Bose–Bose mixture on the nbo net at filling 1/2 + 1/2

Each site of the infinite nbo net (the face and edge centres of a cubic lattice, with square-planar bonds) holds any number of bosons a and b, with n = n_a + n_b. A site has 4 neighbours.
H = −Σ_⟨ij⟩ K_ij + Σ u_i, with K_ij = a_i†a_j + ½b_i†b_j + h.c. and u = 4n_a(n_a − 1) + 4n_b(n_b − 1) + 4n_a n_b.
Bound e, the lowest energy per site at mean density ⟨n_a⟩ = 1/2 and ⟨n_b⟩ = 1/2.

Bounds and percentage ranges are rounded outwards (lower ends down, upper ends up). Gaps and other percentages come from the printed numbers.

Anderson's bound writes H as a sum of overlapping cluster Hamiltonians h, each at least its lowest level. A chemical potential handles the density: replacing u by v = u + 0.4n_a − 0.3n_b shifts e by 0.05. Each h conserves N = Σ n, so small N can be diagonalized (levels at or near the minimum are rounded down, to certified floors). For the tail of large N, h is bounded by a sum of one-site floors, since K_ij ≤ κ_i + κ_j with κ = n_a + ½n_b, and minimizing over the composition gives u ≥ 3n² − 4n. Of the coefficients of n_a and n_b, the lower is used for n.
A bond has h = −K₁₂ + ¼(v₁ + v₂). On |a, b⟩, |ab, 0⟩ (symmetrized) it is [0.025, −3/2; −3/2, 1.025]. For N = 0…4 the lowest levels, with their (N_a, N_b), are 0, −0.9 (1, 0), −1.0562 (1, 1), −0.678 (2, 1), 0.367 (2, 2). For whole n the floor is 0.75n² − 1.9n ≥ 2n − 4.95 on each end, so h ≥ 2N − 9.9, which is at least 0.1 from N = 5 on. So e ≥ −0.05 + 2 × (−1.0562) ≥ −2.163.

For the star of bonds around a site, let h be 0.58u − 0.07n_a − 0.77n_b at the centre, plus the mean of 0.42u + 0.46n_a − 0.26n_b − 2K over its 4 neighbours. For N = 0…7 the lowest levels, with their (N_a, N_b), are 0, −1.029 (0, 1), −1.49 (1, 1), −1.755 (2, 1), −1.8854 (2, 2), −1.8849 (3, 2), −1.775 (3, 3), −1.522 (3, 4), and none is below −1.133 from there to N = 11. For whole n the floor is 1.74n² − 4.39n ≥ 0.79n − 3.44 on the centre and 0.315n² − 0.805n ≥ 0.79n − 1.95 on each of 4 tips, so h ≥ 0.79N − 11.24, which is at least −1.76 from N = 12 on. The stars add up to H with u replaced by u + 0.39n_a − 1.03n_b, so e ≥ 0.32 − 1.8854 ≥ −1.566.

Trial states bound e from above. The best Gutzwiller product of one-site states that was found has probabilities P(0), P(1), … ≈ 0.207, 0.599, 0.182, 0.012, <0.001, … with |⟨a⟩| = 0.65 and |⟨b⟩| = 0.60. From its unrounded amplitudes, on-site energy 1.1192 and hopping −2.3831 give e ≤ −1.263. Products of clusters of 2 sites, holding 1/4 of the bonds, give −1.282. Those of 3 sites, holding 1/3 of the bonds, give −1.289.

In the table, a cluster's bonds first have equal weights within a class, each with its share of its ends. Then each u, n_a, n_b and bond gets its own weight. The chemical potential is optimized for every entry. Sectors up to the listed N are certified one by one, on symmetric states, which hold the lowest level by Perron–Frobenius. Gaps from the reweighted bounds to −1.289 are relative to T = 2.39, the size of the hopping energy in the cluster product.
clusters | sites | N ≤ | states in the largest sector | e ≥ (equal) | e ≥ (reweighted) | gap | seconds
bonds | 2 | 18 | 50 | −2.163 | −2.163 | 37% | 0.5
pairs of adjacent bonds | 3 | 8 | 117 | −1.788 | −1.776 | 20% | 0.4
stars | 5 | 13 | 3836 | −1.571 | −1.565 | 12% | 4

Once averaged over the lattice's symmetries, a state has the same ⟨n⟩, ⟨u⟩ and ⟨K⟩ throughout each class, and reweighting exploits that. The optimum of the equally weighted stars has these uncertified averages:
part | averages | its best share of the class's u or K
α: 1 site of degree 4 | ⟨n⟩ = 1.00, ⟨u⟩ = 1.04 | 0.58
β: 4 sites of degree 1 | ⟨n⟩ = 1.00, ⟨u⟩ = 0.89 | 0.42
4 bonds α–β | ⟨K⟩ = 1.27 | 1.00
After reweighting, ⟨u⟩ = 0.97 on sites and ⟨K⟩ = 1.27 on bonds. Leaving the weights of n or of u unoptimized gives −1.566 or −1.571. With all weights free, also making equivalent sites agree on every P(n) up to n = 4 gives −1.564. At the reweighted optimum (−1.565) the 5-site cluster has N = 5, and P(n) ≈ 0.194, 0.620, 0.178, 0.008, <0.001, … on a site of degree 4, against 0.205, 0.603, 0.181, 0.011, <0.001, … in the cluster product. Thus −1.564 ≤ e ≤ −1.289, and the Gutzwiller bound is too high by 1.0% to 13% of T.

With the hopping scaled by s, using reweighted pairs of adjacent bonds:
s | e ≥ | Gutzwiller e ≤
1/4 | −0.147 | 0.000
1/2 | −0.567 | −0.219
3/4 | −1.138 | −0.696
5/4 | −2.448 | −1.879
3/2 | −3.140 | −2.524
2 | −4.560 | −3.870
As e is concave in s, the true hopping energy at s = 1 is at least (−4.56 + 1.289)/1 = −3.271 and at most (−1.289 + 0.147)/0.75 < −1.522.